Ground-state bootstrap of a circuit of five Josephson junctions on three islands

Superconducting islands 1, 2 and 3 and the ground, 0, are joined by the junctions 1–2, 1–3 (flux phase π), 2–0, 2–3 (flux phase π) and 3–0. A junction of the default area, 1, has capacitance C and Josephson energy 4, in units of e²/2C. A further capacitance C joins each of 1–2 and 2–3. H = 4nᵀc⁻¹n + V, where c is the capacitance matrix in units of C, nⱼ = −i ∂/∂φⱼ counts Cooper pairs, with no cut-off, and
  V = −4 cos φ₂ − 4 cos φ₃ + 4 cos(φ₁ − φ₃) − 4 cos(φ₁ − φ₂) + 4 cos(φ₂ − φ₃).
Bound the ground energy E₀ on both sides.

Bounds, including derived ones, are rounded outwards (lower ones down, upper ones up). Gaps and growth factors come from the printed numbers.

Here c = [3, −2, −1; −2, 5, −2; −1, −2, 4], so the charging energy is (64n₁² + 80n₁n₂ + 72n₁n₃ + 44n₂² + 64n₂n₃ + 44n₃²)/19. The ground state is invariant under (φ₁, φ₂, φ₃) → (−φ₁, −φ₂, −φ₃). For an angle θ, write i[H, θ] = 2κm with [θ, m] = i, and V′ = i[m, V]. The stationarity of m sin tθ is the recursion 2κt⟨m cos tθ m⟩ = ⟨V′ sin tθ⟩ − ½κt³⟨cos tθ⟩. For instance, at t = 1:
  θ = φ₁ − φ₃: κ = 36/19, m = (7n₁ + 2n₂ − 2n₃)/9, V′ = (8 sin φ₂ − 8 sin φ₃ − 36 sin(φ₁ − φ₃) + 20 sin(φ₁ − φ₂) − 16 sin(φ₂ − φ₃))/9
    ⟨m cos θ m⟩ = (−171 + 38⟨cos φ₁⟩ − 81⟨cos(φ₁ − φ₃)⟩ − 76⟨cos(φ₁ − φ₂)⟩ + 95⟨cos(φ₂ − φ₃)⟩ − 38⟨cos(φ₁ + φ₂ − φ₃)⟩ − 38⟨cos(φ₁ − 2φ₃)⟩ + 38⟨cos(φ₁ − φ₂ − φ₃)⟩ + 171⟨cos(2φ₁ − 2φ₃)⟩ − 95⟨cos(2φ₁ − φ₂ − φ₃)⟩ + 76⟨cos(φ₁ + φ₂ − 2φ₃)⟩)/324
  θ = φ₁ − φ₂: κ = 28/19, m = (6n₁ − n₂ + n₃)/7, V′ = (−4 sin φ₂ + 4 sin φ₃ − 20 sin(φ₁ − φ₃) + 28 sin(φ₁ − φ₂) + 8 sin(φ₂ − φ₃))/7
    ⟨m cos θ m⟩ = (133 + 19⟨cos φ₁⟩ − 38⟨cos(φ₁ − φ₃)⟩ − 49⟨cos(φ₁ − φ₂)⟩ − 95⟨cos(φ₂ − φ₃)⟩ − 19⟨cos(φ₁ − φ₂ + φ₃)⟩ + 19⟨cos(φ₁ − φ₂ − φ₃)⟩ − 19⟨cos(φ₁ − 2φ₂)⟩ + 95⟨cos(2φ₁ − φ₂ − φ₃)⟩ − 133⟨cos(2φ₁ − 2φ₂)⟩ + 38⟨cos(φ₁ − 2φ₂ + φ₃)⟩)/196

For a real periodic F, H is the local energy ε = (H exp F)/exp F plus a positive form in the operators ∂ⱼ − ∂ⱼF. Take
  F = 0.7 cos φ₂ + 0.7 cos φ₃ − 0.7 cos(φ₁ − φ₃) + 0.9 cos(φ₁ − φ₂) − 0.9 cos(φ₂ − φ₃)
  ∂₁F = 0.7 sin(φ₁ − φ₃) − 0.9 sin(φ₁ − φ₂)
  ∂₂F = −0.7 sin φ₂ + 0.9 sin(φ₁ − φ₂) + 0.9 sin(φ₂ − φ₃)
  ∂₃F = −0.7 sin φ₃ − 0.7 sin(φ₁ − φ₃) − 0.9 sin(φ₂ − φ₃)
  ε = (−2572 + 70 cos φ₁ − 1882 cos φ₂ − 1882 cos φ₃ + 2864 cos(φ₁ − φ₃) − 3044 cos(φ₁ − φ₂) + 539 cos 2φ₂ + 784 cos(φ₂ + φ₃) + 2566 cos(φ₂ − φ₃) + 539 cos 2φ₃ − 196 cos(φ₁ + φ₂ − φ₃) − 196 cos(φ₁ − 2φ₃) + 126 cos(φ₁ − φ₂ + φ₃) + 70 cos(φ₁ − φ₂ − φ₃) + 126 cos(φ₁ − 2φ₂) − 378 cos(2φ₂ − φ₃) − 378 cos(φ₂ − 2φ₃) + 441 cos(2φ₁ − 2φ₃) − 630 cos(2φ₁ − φ₂ − φ₃) + 567 cos(2φ₁ − 2φ₂) + 504 cos(φ₁ + φ₂ − 2φ₃) − 324 cos(φ₁ − 2φ₂ + φ₃) + 486 cos(2φ₂ − 2φ₃))/950
A sum of squares proves ε ≥ −9.21, so E₀ ≥ −9.21.

At level L, an operator O combines products of up to L of V's exponentials, and of up to L − 1 with one nⱼ. Every state has ⟨O†O⟩ ≥ 0, and the ground state is stationary and has ⟨O†[H, O]⟩ ≥ 0 too. The least and greatest ⟨H⟩ that they allow bound E₀, by exactly checked semidefinite duals. The gap is from the lower bound to the best trial energy, relative to the zero-point energy, E₀ − min V ≈ 4.87.

L | operators | lower, from ⟨O†O⟩ alone | lower | upper | gap | seconds
1 | 14 | −9.19 | −8.87 | none | 0.086 | 0.1
2 | 78 | −8.480 | −8.4572 | −6.91 | 0.0013 | 15

Trial states give E₀ ≤ −4.69 (a product state) and E₀ ≤ −8.4507 (all |nⱼ| ≤ 9). The bootstrap's upper bound can't pass about −8.05, the ground energy with n shifted by (0.5, 0.5, 0.5), whose commutators are the same. With constraints left out at level 2:

restriction | lower | distance from the best trial energy grows by
no exponential multiplies an nⱼ | −8.528 | ×12
⟨O†[H, O]⟩ ≥ 0 only at level 1, stationarity kept | −8.479 | ×4.4
no new operator uses φ₂ − φ₃ | −8.466 | ×2.4

The constraints bound other means too. The last two columns are uncertified.

mean of | certified at level 2, with ⟨H⟩ ≤ the trial energy | an optimum of ⟨O†O⟩ ≥ 0 at level 1 | product state
cos(φ₁ − φ₂) | [0.8013, 0.8059] | 0.79 | 0.51
cos(φ₁ − φ₃) | [−0.7801, −0.7747] | −0.77 | −0.51
cos φ₂ | [0.110, 0.181] | 0.24 | 0.33
cos(φ₂ − φ₃) | [−0.758, −0.747] | −0.70 | −0.39

O = −0.9 sin φ₂ + 0.9 sin φ₃ − 0.3 sin(φ₁ − φ₃) − 0.5 sin(φ₁ − φ₂) − sin(φ₂ − φ₃) has zero mean, ⟨O[H, O]⟩ ≤ 4.081 and ⟨O²⟩ ≥ 3.198, so E₁ − E₀ ≤ 1.277 (diagonalization gives 1.129). With a flux phase of 0 on junction 2–3 instead, level 2 and a trial state put E₀ in [−8.115, −8.103], higher by at least 0.335. The harmonic approximation min V + ½Σω, with min V ≈ −13.321 and ω ≈ 3.23, 3.65, 4.66, gives −7.551, which is provably too high.